Intermediate Hamiltonians for an algebraically screened charge in two dimensions

In the continuum in two dimensions, H = −½∇² + V(r) in atomic units, with V(r) = −1/(r(1 + 0.002r)³). Bound the lowest level E with |m| = 2, by splitting off a solvable Coulomb Hamiltonian H₀ and projecting the rest on N functions. Errors, in brackets, are relative to the binding energy.

Bounds are rounded outwards (lower ones down, upper ones up), and the Sturmians' κ and Z in the safe direction. Errors come from the printed numbers.

Write H = H₀ + W with W > 0. By Cauchy–Schwarz, W ≥ Σ|i⟩(B⁻¹)ᵢⱼ⟨j| for any N functions, where Bᵢⱼ = ⟨i|1/W|j⟩. Bazley takes H₀'s lowest eigenstates, so the levels are bounded below by those of an N×N matrix, but capped at the first level of H₀ that is left out. Ritz's upper bound uses ⟨i|W|j⟩ in place of B⁻¹. Integrals and eigenvalues are enclosed in interval arithmetic, and errors are measured from the middle of a validated node count's interval. The tables give that matrix's lowest eigenvalue, the cap, and the resulting bounds.

For |m| = 2, −0.0741750075 < E < −0.0741750074, and the next level is between −0.03518954 and −0.03518953. The base potential −1/r leaves W = 1/r − 1/(r(1 + 0.002r)³). H₀'s levels begin −0.08, −2/49 and −2/81, and its first two reduced radial functions are r^(5/2) e^(−2r/5) and (1 − 4r/35)r^(5/2) e^(−2r/7). In the first, ⟨1/W⟩ ≈ 171.69554, whose inverse 0.005824263 replaces ⟨W⟩ ≈ 0.00582510. For N = 2, with normalized functions, B ≈ [[171.69554, −1.7110143], [−1.7110143, 177.80268]] and B⁻¹ ≈ [[0.005824822, 0.00005605289], [0.00005605289, 0.005624752]].
N | matrix's lowest | cap | lower | Ritz | lower, next level
1 | −0.074175737 | −2/49 | −0.07417574 (0.00099%) | −0.07417490 (0.00014%) | −0.0409 (16%)
2 | −0.074175259 | −2/81 | −0.07417526 (0.00034%) | −0.074174985 (0.000030%) | −0.0351915 (0.0056%)
3 | −0.074175174 | −2/121 | −0.07417518 (0.00023%) | −0.074174995 (0.000017%) | −0.03519023 (0.0020%)
4 | −0.074175143 | −2/169 | −0.07417515 (0.00019%) | −0.0741749986 (0.000012%) | −0.03518998 (0.0013%)
6 | −0.074175119 | −2/289 | −0.07417512 (0.00015%) | −0.0741750007 (9.1×10⁻⁶%) | −0.03518983 (0.00084%)

Bound Coulomb states are not complete, but the Sturmians Sₙ, which are r^(5/2) e^(−κr) times Laguerre polynomials orthonormal in the weight 1/r, are. With a base −Z/r, they make H₀ + ½κ² diagonal, with entries κ(n + 2.5) − Z for n = 0, 1, …. Projecting W on Sₙ/r then proves E ≥ −½κ² if that diagonal plus B⁻¹ is positive, and no omitted entry is negative. Any Z ≥ 1 keeps W positive, and Z is taken about as large as the omitted entries allow. The Ritz column uses its own κ, at which −½κ² is its result. For N = 1, κ = 0.385169 and Z = 1.34 give the entries −0.3770775 and 0.0080915, and B⁻¹ ≈ 0.377077524 lifts the first to 2.4×10⁻⁸. For N = 2, κ = 0.3851623276 and Z = 1.73 give the entries −0.767094181, −0.3819318534 and 0.0032304742. Then B ≈ [[1.303062264557, 0.02733529849015], [0.02733529849015, 1.280668374238]], and the sum [[0.000672631301, −0.0163876421], [−0.0163876421, 0.399260203]] has determinant 9.6×10⁻¹¹.
N | κ | Z | lower | Sturmian Ritz | time
1 | 0.385169 | 1.34 | −0.0741776 (0.0035%) | −0.07406 (0.16%) | 0.1 s
2 | 0.3851623276 | 1.73 | −0.0741750094 (2.6×10⁻⁶%) | −0.07417464 (0.00050%) | 0.3 s
From below, two Sturmians beat the best result with six bound states.